Delsarte–Yudin bounds for 51 particles on the sphere S³ with the harmonic contact repulsion max(0, 1 − r/1.4)²

N = 51 classical particles lie on the unit sphere in ℝ⁴, and r is the chord between two. The energy E sums max(0, 1 − r/1.4)² over all 1275 pairs, and E₀ is its minimum. Particles may coincide.

Bounds are rounded outwards (lower ones down, upper ones up). Gaps and the slack on the trial come from the printed bounds, and shares of the slack are rounded so that they add up.

Write max(0, 1 − r/1.4)² as f(t), with t = x·y = 1 − r²/2. The zonal polynomials of S³ are P₁ = t, P₂ = (4t² − 1)/3, P₃ = 2t³ − t, P₄ = (16t⁴ − 12t² + 1)/5, P₅ = (16t⁵ − 16t³ + 3t)/3, … By the addition theorem, each structure factor S_k = 1 + (2/51) Σ_pairs P_k(t) is a sum of squares. For h = Σ c_k P_k,
E = 1300.5 c₀ − 25.5 h(1) + Σ_pairs (f − h) + 25.5 Σ_(k≥1) c_k S_k,
so E₀ ≥ 1300.5 c₀ − 25.5 h(1) if h ≤ f and c₁, c₂, … ≥ 0. Numerically f = 0.0539 + 0.158 P₁ + 0.206 P₂ + 0.164 P₃ + 0.0884 P₄ + 0.0437 P₅ + 0.0363 P₆ + 0.0350 P₇ + 0.0247 P₈ + … No coefficient with 1 ≤ k ≤ 20 is below −10⁻⁵.

Linear programs find h, and interval arithmetic proves h ≤ f. The dual optimum (uncertified) gives a particle w partners at each contact point t, and its first negative S_k shows the least degree worth trying next. Up to degree 1 nothing beats h = 0 noticeably.
degree | t (w) with w ≥ 0.01 | f(t) | lower bound | next S_k ≤ −0.002 (k ≤ 20) | seconds
2 | −1 (9.8), 0.219 (40.2) | 0, 0.012 | 11.8 | S₃ = −17 | 0.1
3 | −0.517 (24.3), 0.452 (25.7) | 0, 0.064 | 41.58 | S₄ = −8.2 | 0.07
4 | −1 (2.8), −0.415 (20.5), 0.146 (13.4), 0.62 (13.4) | 0, 0, 0.004, 0.142 | 50.24 | S₅ = −4.2 | 0.07
5 | −1 (1.8), −0.524 (17.2), 0.138 (20.7), 0.682 (10.3) | 0, 0, 0.004, 0.185 | 50.646 | S₇ = −5.1 | 0.09
7 | −0.848 (5.1), −0.431 (15.1), 0.134 (18.7), 0.669 (11) | 0, 0, 0.004, 0.175 | 50.861 | S₁₁ = −2.8 | 0.1
11 | −0.887 (3.3), −0.588 (8.7), −0.281 (10.3), 0.158 (16.3), 0.33 (0.65), 0.672 (10.7) | 0, 0, 0, 0.005, 0.03, 0.178 | 51.123 | S₁₂ = −1.7 | 0.1
15 | −0.876 (3.9), −0.54 (10.2), −0.267 (7.3), 0.119 (15.5), 0.362 (2.8), 0.675 (10.3) | 0, 0, 0, 0.003, 0.037, 0.18 | 51.148 | S₁₉ = −0.81 | 0.1
20 | −0.88 (3.7), …, 0.109 (14.5), 0.287 (2.8), 0.451 (1.2), 0.677 (10.1) | 0, …, 0.002, 0.022, 0.063, 0.181 | 51.174 | – | 0.1

The best of 300 descents has, numerically, 51 inequivalent sites, with t from −0.977 to 0.751. Its S_k start 8.3×10⁻⁵, 0.00019, 0.00029, 0.0028, 0.011, 0.44, 0.090, 1.5. Its verified energy gives 51.174 ≤ E₀ ≤ 51.419. Random positions average 68.74, so the correlation energy (the amount that the upper bound saves) is 17.32. Relative to the correlation energy, the gap is 229% at degree 2, 57% at 3, 6.8% at 4, 4.5% at 5, 3.2% at 7, 1.7% at 11, 1.6% at 15 and 1.4% at 20.

A short certificate is exactly
h = 0.051473 + 0.14976 P₁ + 0.18961 P₂ + 0.14075 P₃ + 0.05761 P₄ + 0.01291 P₅ + 0.00479 P₆ + 0.00845 P₇ + 0.00516 P₁₁,
with h ≤ f proved on 35 subintervals. It has h(1) = 0.620513 against f(1) = 1, so E₀ ≥ 51.117. Its slack on the trial is 0.302. From unrounded values, the S_k supply 33.0% of that, including S₆ (17.8%), S₇ (6.4%) and S₁₁ (5.4%). The table shares out the rest, assigning the trial's pairs to the nearest local minimum of f − h.
t | P₁, P₂, P₃, P₄, P₅, P₆, P₇, P₁₁ | f | h | pairs | share of slack
−0.887 | −0.887, 0.716, −0.509, 0.293, −0.093, −0.067, 0.174, 0.09 | 0 | −0.000001 | 103 | 14.5%
−0.588 | −0.588, 0.128, 0.181, −0.247, 0.121, 0.054, −0.147, 0.098 | 0 | −5×10⁻⁷ | 223 | 6.2%
−0.281 | −0.281, −0.228, 0.237, 0.03, −0.172, 0.061, 0.099, −0.024 | 0 | −0.000006 | 223 | 10.2%
0.158 | 0.158, −0.3, −0.15, 0.142, 0.137, −0.064, −0.121, −0.08 | 0.005340 | 0.005334 | 360 | 17.8%
0.33 | 0.33, −0.188, −0.258, −0.023, 0.159, 0.107, −0.058, 0.069 | 0.029982 | 0.029976 | 115 | 1.7%
0.672 | 0.672, 0.269, −0.065, −0.231, −0.216, −0.083, 0.064, −0.062 | 0.177639 | 0.177633 | 251 | 16.6%

The same h gives E₀ ≥ 0.0257365N² − 0.3102565N for every N.
N | lower | upper
49 | 46.590 | 46.909
50 | 48.828 | 49.100
51 | 51.117 | 51.419
52 | 53.458 | 53.733
53 | 55.850 | 56.137